Ground-state energy of a 1:2:1 mixture of point ions with Z = 1, 2 and 6 in 3 dimensions

Classical point ions of the species P, Q and R, with charges Z = 1, 2 and 6, fill space in the proportions 1:2:1. The pair energy is Z_i Z_j/r. A rigid background of charge density −1 neutralizes them, so a formula unit takes the volume 11. Bound E₀, the infimum of the energy per formula unit PQ₂R over all periodic arrangements, with any cell.

Bounds are rounded outwards (lower ones down, upper ones up). Gaps and other differences come from the printed bounds.

Spread each charge over a ball of radius a. That can only lower the repulsions, and the smeared system's field energy is nonnegative. Undoing the self-energy and the change in the background's attraction leaves −3Z²/(5a) − 2πZa²/5 per particle (Onsager, Lieb and Narnhofer). With one radius for all, the best volume is ΣZ²/ΣZ = 45/11, so a = 0.9921 and E₀ ≥ −40.83 (bounds use the unrounded a). It's better to let each cover just the background that it neutralizes, which gives −0.9Z²/a:
species | a | bound per particle | number
P | 0.62035 | −1.45080 | 1
Q | 0.78159 | −4.60598 | 2
R | 1.1273 | −28.74248 | 1
The sum is E₀ ≥ −39.406.

Neutral crystals can coexist as thick slabs, and their energies add. The table gives Ewald energies per particle. It has the pure crystals and the best compounds tried (overall or for this composition), whose free parameters are tuned within a range.
formula | structure type | if unmixed | change | value, at most
P | bcc | – | – | −1.4442307
Q | bcc | – | – | −4.5851468
R | bcc | – | – | −28.6124692
PQ | CsCl | −3.0146888 | −0.00043 | −3.0151215
PR | rock salt | −15.0283500 | −0.015 | −15.0429225
PR | NiAs (c/a = 1.64) | −15.0283500 | −0.012 | −15.0402535
P₂Q | MgCu₂ | −2.4912027 | −0.0052 | −2.4964295
P₂R | AlB₂ (c/a = 1.01) | −10.5003102 | −0.032 | −10.5326007
PQ₂R | Heusler | −9.8067484 | 0.14 | −9.6669591
Q₅R | CaCu₅ (c/a = 0.71) | −8.5897005 | −0.0067 | −8.5963555
P₁₃R | NaZn₁₃ | −3.3848192 | −0.0055 | −3.3903475
The lowest combination with the right composition is (1/10) R + (1/2) P₂R + (2/5) Q₅R, with E ≤ −39.2914. Here P₂R is P6/mmm with a = 2.093 and c/a = 1.008, R at (0, 0, 0), P at (1/3, 2/3, 1/2). Here Q₅R is P6/mmm with a = 2.969 and c/a = 0.706, R at (0, 0, 0), Q at (1/3, 2/3, 0) and (1/2, 0, 1/2). This state is 0.1146 above the better smearing bound. Overlaps account (from unrounded values) for under 0.1% (P–P), 3.0% (P–R), 10.9% (Q–Q), 5.2% (Q–R) and 6.1% (R–R), and field energy for the rest.

More generally, replace each pair energy by a smooth h_ij(r) that is no larger. If the matrix of Fourier transforms ĥ_ij(k) is positive semidefinite, the sum of h over all pairs and self-pairs is a sum of squares over k, so keeping k = 0 alone gives E₀ ≥ [Σ n_i n_j ∫(h_ij − v_ij)/11 − Σ n_i h_ii(0)]/2, where n = 1, 2, 1 and v_ij is the true pair energy. A semidefinite program takes h_ij as a Gaussian-smoothed pair energy plus a polynomial in r² times a Gaussian, and interval arithmetic verifies it. Its dual is the relaxed optimum, a set of neighbour shells (uncertified, and counted only above 0.02 neighbours) that no crystal need have. The uniform balls aren't among these functions, which is why a low degree can do worse. The table has the nearest shell of the pairs with R. Gaps are relative to the size of the upper bound.
method | R around P | R around Q | R around R | lower bound | gap | seconds (per Gaussian width)
one radius | – | – | – | −40.83 | 3.9% | –
own radii | – | – | – | −39.406 | 0.29% | –
degree 3 | – | 0.37 at 1.86 | 19.5 at 2.19 | −39.619 | 0.83% | 1.3
degree 7 | 5.78 at 1.62 | 3.59 at 1.78 | 7.21 at 2.12 | −39.3707 | 0.20% | 2.0
degree 15 | 5.01 at 1.61 | 4.8 at 1.77 | 5.34 at 2.10 | −39.3510 | 0.15% | 3.7
degree 25 | 4.59 at 1.61 | 5.26 at 1.77 | 4.91 at 2.10 | −39.3505 | 0.15% | 9.2
So −39.3505 ≤ E₀ ≤ −39.2914. For comparison, R has 8 R around R at 1.98; P₂R has 3 P around P at 1.21, 6 R around P at 1.60 and 8 R around R at 2.09–2.11; Q₅R has 4.8 Q around Q at 1.35, 1.2 R around Q at 1.71 and 2 R around R at 2.10.

Do the species mix? For one species with Z = 1 at density 1, the same method proves an energy ε of at least −1.448107 per particle. By scaling, a fully separated state, whatever its crystals, has E ≥ Σ n Z^(5/3) ε ≥ −39.3323, and the pure crystals above give E ≤ −39.2269. No trial state here is below −39.3323, so the bounds only show that mixing saves at most 0.1236 per formula unit.